Bottom of the lowest band, from local energies, in a rectangular lattice with plane group p2gg

A particle in the infinite continuum has H = −∇² + V, where

V = −0.4 C₁ − 0.2 C₂ − 0.3 C₃
C₁ = cos x cos y
C₂ = cos 2x
C₃ = sin x sin 2y

The coordinates are the phases bᵢ·r of the cell's reciprocal basis, so ∇² = ∂x² + 0.75∂y², with energies in units of ħ²b₁²/2m. Reciprocal vectors G = (h, j) have integer entries, and |G|² = h² + 0.75j². Bound the least energy E₀, which is measured from V's mean.

Bounds are rounded outwards (lower ones down, upper ones up). Percentages come from the printed numbers.

Term by term V ≥ −(0.4×1 + 0.2×1 + 0.3×1) = −0.9, and subdividing the cell proves V ≥ v = −0.601. To improve on E₀ ≥ −0.601, write H = (∇ + ∇S)†·(∇ + ∇S) + ε, with S real and periodic. Here ε = V + ∇²S − |∇S|² is the local energy of exp(−S). The first term is nonnegative and annihilates exp(−S), so min ε ≤ E₀ ≤ max ε (Barta).

Build S from C₁, C₂ and C₃. Each symmetrized wave C below has −∇²C = tC, so its coefficient in ∇Cᵢ·∇Cⱼ is that in CᵢCⱼ times (tᵢ + tⱼ − t)/2.

wave | t | size at most
C₁ | 1.75 | 1
C₂ | 4 | 1
C₃ | 4 | 1
C₄ = cos 2y | 3 | 1
C₅ = sin 2x sin y | 4.75 | 1
C₆ = cos 2x cos 2y | 7 | 1
C₇ = cos 3x cos y | 9.75 | 1
C₈ = sin 2x sin 3y | 10.75 | 1
C₉ = sin 3x sin 2y | 12 | 1
C₁₀ = cos 4y | 12 | 1
C₁₁ = cos 4x | 16 | 1
C₁₂ = cos 2x cos 4y | 16 | 1

C₁² = 1/4 + (1/4) C₄ + (1/4) C₂ + (1/4) C₆, so |∇C₁|² = 7/16 + (1/16) C₄ − (1/16) C₂ − (7/16) C₆
C₁C₂ = (1/2) C₁ + (1/2) C₇, so ∇C₁·∇C₂ = C₁ − C₇
C₁C₃ = (1/4) C₅ + (1/4) C₈, so ∇C₁·∇C₃ = (1/8) C₅ − (5/8) C₈
C₂² = 1/2 + (1/2) C₁₁, so |∇C₂|² = 2 − 2 C₁₁
C₂C₃ = −(1/2) C₃ + (1/2) C₉, so ∇C₂·∇C₃ = −C₃ − C₉
C₃² = 1/4 − (1/4) C₂ − (1/4) C₁₀ + (1/4) C₁₂, so |∇C₃|² = 1 − (1/2) C₂ + (1/2) C₁₀ − C₁₂

For S = s₁C₁ + s₂C₂ + s₃C₃, ε has mean −0.4375 s₁² − 2 s₂² − s₃², and its terms include C₁ times −0.4 − 1.75 s₁ − 2 s₁s₂, C₂ times −0.2 − 4 s₂ + 0.0625 s₁² + 0.5 s₃² and C₃ times −0.3 − 4 s₃ + 2 s₂s₃.

The coefficients −8/35, −0.05 and −0.075 would make ∇²S cancel V. Tuned for a term-by-term estimate, S = −0.24 C₁ − 0.048 C₂ − 0.073 C₃ gives
ε = −0.035137 − 0.00304 C₁ − 0.0017355 C₂ − 0.000992 C₃ − 0.0036 C₄ − 0.00438 C₅ + 0.0252 C₆ + 0.02304 C₇ + 0.0219 C₈ + 0.007008 C₉ − 0.0026645 C₁₀ + 0.004608 C₁₁ + 0.005329 C₁₂.
The waves add up to at most 0.10350 in size, so E₀ ≥ −0.1387.

Tuned for the true minimum, S = −0.24 C₁ − 0.045 C₂ − 0.066 C₃ gives
ε = −0.033606 − 0.0016 C₁ − 0.014222 C₂ − 0.03006 C₃ − 0.0036 C₄ − 0.00396 C₅ + 0.0252 C₆ + 0.0216 C₇ + 0.0198 C₈ + 0.00594 C₉ − 0.002178 C₁₀ + 0.00405 C₁₁ + 0.004356 C₁₂.
Subdivision proves −0.0740 ≤ ε ≤ 0.038 everywhere.

Since min ε is concave in S, it can be maximized numerically, and then proved by subdivision. The listed waves join S in order of their terms' sizes in the last ε above. The shortfall is measured from the upper end of −0.03531237 ≤ E₀ ≤ −0.03531236, which Ritz's method and a Schur complement give in 456 fully symmetric functions (the ground state is positive, so it has that symmetry).

waves in S | rounded coefficients of C₁, C₂, C₃ | E₀ ≥ | relative shortfall | time
C₁, C₂ and C₃ | −0.24, −0.045, −0.067 | −0.0731 | 107% | 30 ms
+ C₆, C₇ | −0.23, −0.049, −0.069 | −0.0626 | 77% | 67 ms
+ C₈, C₉, C₁₂ | −0.24, −0.048, −0.071 | −0.0436 | 23% | 78 ms
+ C₄, C₅, C₁₀, C₁₁ | −0.24, −0.048, −0.073 | −0.0378 | 7.0% | 0.1 s
+ 12 more from the previous row's ε | −0.24, −0.048, −0.073 | −0.03552 | 0.59% | 0.2 s
+ 24 more from the previous row's ε | −0.24, −0.048, −0.073 | −0.0353184 | 0.017% | 0.7 s

The dual of the first row minimizes the energy over densities subject only to the uncertainty relation ⟨−∇²⟩ ≥ (49/64) ⟨C₁⟩²/⟨7/16 + (1/16) C₄ − (1/16) C₂ − (7/16) C₆⟩ and those for other mixtures of C₁, C₂ and C₃. These means are uncertified:

mean of | relaxed density | ground state
C₁ | 0.24 | 0.12
C₂ | 0.13 | 0.06
C₃ | 0.074 | 0.034
−∇² | 0.071 | 0.037

Second-order perturbation theory gives −0.4²×(1/4)/1.75 − 0.2²×(1/2)/4 − 0.3²×(1/4)/4 ≈ −0.03348, which is provably too high, by about 5.2% of |E₀|.